Ground state of a quantum tree with five Dirichlet ends

The wires are AB, BC, CD, DE, EF, FG, BO, CO, DO, EO, FO of length 1. On each, the Hamiltonian is −d²/dx². At an end marked O, ψ = 0. At the vertices A to G, ψ is continuous and its outgoing slopes add up to zero. Bound the lowest level λ₁.

Bounds are rounded outwards (lower ones down, upper ones up), and the tabulated energies are rounded up. Gaps come from the printed bounds.

The total length is 11, and cutting AB or FG would isolate a part from O, so rearrangement onto an interval with one free end gives λ₁ ≥ π²/484 ≥ 0.0203.

The torsion function w solves −w″ = 1. Its vertex values, named after the vertices, obey Σ(own − neighbour's)/ℓ = Σℓ/2, summed over a vertex's wires, of lengths ℓ:

2A − 2B = 1
−2A + 6B − 2C = 3
−2B + 6C − 2D = 3
−2C + 6D − 2E = 3
−2D + 6E − 2F = 3
−2E + 6F − 2G = 3
−2F + 2G = 1

So (A, B, C, D, E, F, G) = (51, 40, 36, 35, 36, 40, 51)/22.

wire | ℓ | w, with x from the first end | maximum | ∫w | ∫w²
AB | 1 | 51/22 − x²/2 | 51/22 at A | 71/33 | 4.6512
BC | 1 | 20/11 + 7x/22 − x²/2 | 1.869 at x = 7/22 | 1.8106 | 3.2824
CD | 1 | 18/11 + 5x/11 − x²/2 | 1.740 at x = 5/11 | 56/33 | 2.8813
DE | 1 | 35/22 + 6x/11 − x²/2 | 1.740 at x = 6/11 | 56/33 | 2.8813
EF | 1 | 18/11 + 15x/22 − x²/2 | 1.869 at x = 15/22 | 1.8106 | 3.2824
FG | 1 | 20/11 + x − x²/2 | 51/22 at G | 71/33 | 4.6512
BO | 1 | 20/11 − 29x/22 − x²/2 | 20/11 at B | 0.9924 | 1.2618
CO | 1 | 18/11 − 25x/22 − x²/2 | 18/11 at C | 0.9015 | 1.0373
DO | 1 | 35/22 − 12x/11 − x²/2 | 35/22 at D | 29/33 | 0.9846
EO | 1 | 18/11 − 25x/22 − x²/2 | 18/11 at E | 0.9015 | 1.0373
FO | 1 | 20/11 − 29x/22 − x²/2 | 20/11 at F | 0.9924 | 1.2618

For a positive function, the least value of −w″/w is a lower bound (Barta), so λ₁ ≥ 1/max w ≥ 0.4313. As a trial state, w gives λ₁ ≤ ∫w/∫w² ≈ 15.985/27.213, at most 0.5875.

A bound on λ₂ comes from the trace of the Green function. Between vertices it is the inverse R of the conductance matrix, and 55R has the lower triangle

A: 89
B: 34 34
C: 13 13 26
D: 5 5 10 25
E: 2 2 4 10 26
F: 1 1 2 5 13 34
G: 1 1 2 5 13 34 89

Setting ψ = 0 at all vertices lowers no level, and reduces Σ1/λₙ by T = Σℓ(Rᵤᵤ + Rᵤᵥ + Rᵥᵥ)/3 = (157 + 73 + 61 + 61 + 73 + 157 + 34 + 26 + 25 + 26 + 34)/165 = 727/165. It leaves the lowest levels π² and π². So 1/λ₁ ≤ T + 1/π², or λ₁ ≥ 0.2218, and 1/λ₂ ≤ T + 2/π² − 1/0.5875, or λ₂ ≥ 0.344. That fails to clear 0.5875.

Grounding one more vertex (ψ = 0 there) gives a lowest level of at most λ₂. The new torsion function peaks at 2.292 for A, 77/34 for B, 57/26 for C, 2 for D, 57/26 for E, 77/34 for F and 2.292 for G. With D grounded it has A = 2, B = 3/2, C = 1, E = 1, F = 3/2, G = 2 and peaks at A and at G, so Barta gives λ₂ ≥ 0.500.

The energy of w is 15.985/27.213 ≈ 0.5874, and its variance is 11/27.213 − 0.5874² ≈ 0.05918. Temple's inequality needs λ₂ above that energy, so 0.5 is of no use with w. Each further step solves −v″ = w and replaces w by v. The table gives its energy and variance, and Temple's bound both with λ₂ ≥ 0.5 and with λ₂ ≥ 0.707, which an exact count of levels proves.

step | upper | variance | lower, with 0.5 | with 0.707 | smaller gap/upper | time so far
1 | 0.58741 | 0.05918 | no bound | 0.0925 | 84% | <1 ms
2 | 0.5782 | 0.00106 | no bound | 0.5699 | 1.4% | 2 ms
3 | 0.5772 | 0.00016 | no bound | 0.5759 | 0.23% | 3 ms
4 | 0.57703 | 2.6×10⁻⁵ | no bound | 0.57682 | 0.036% | 5 ms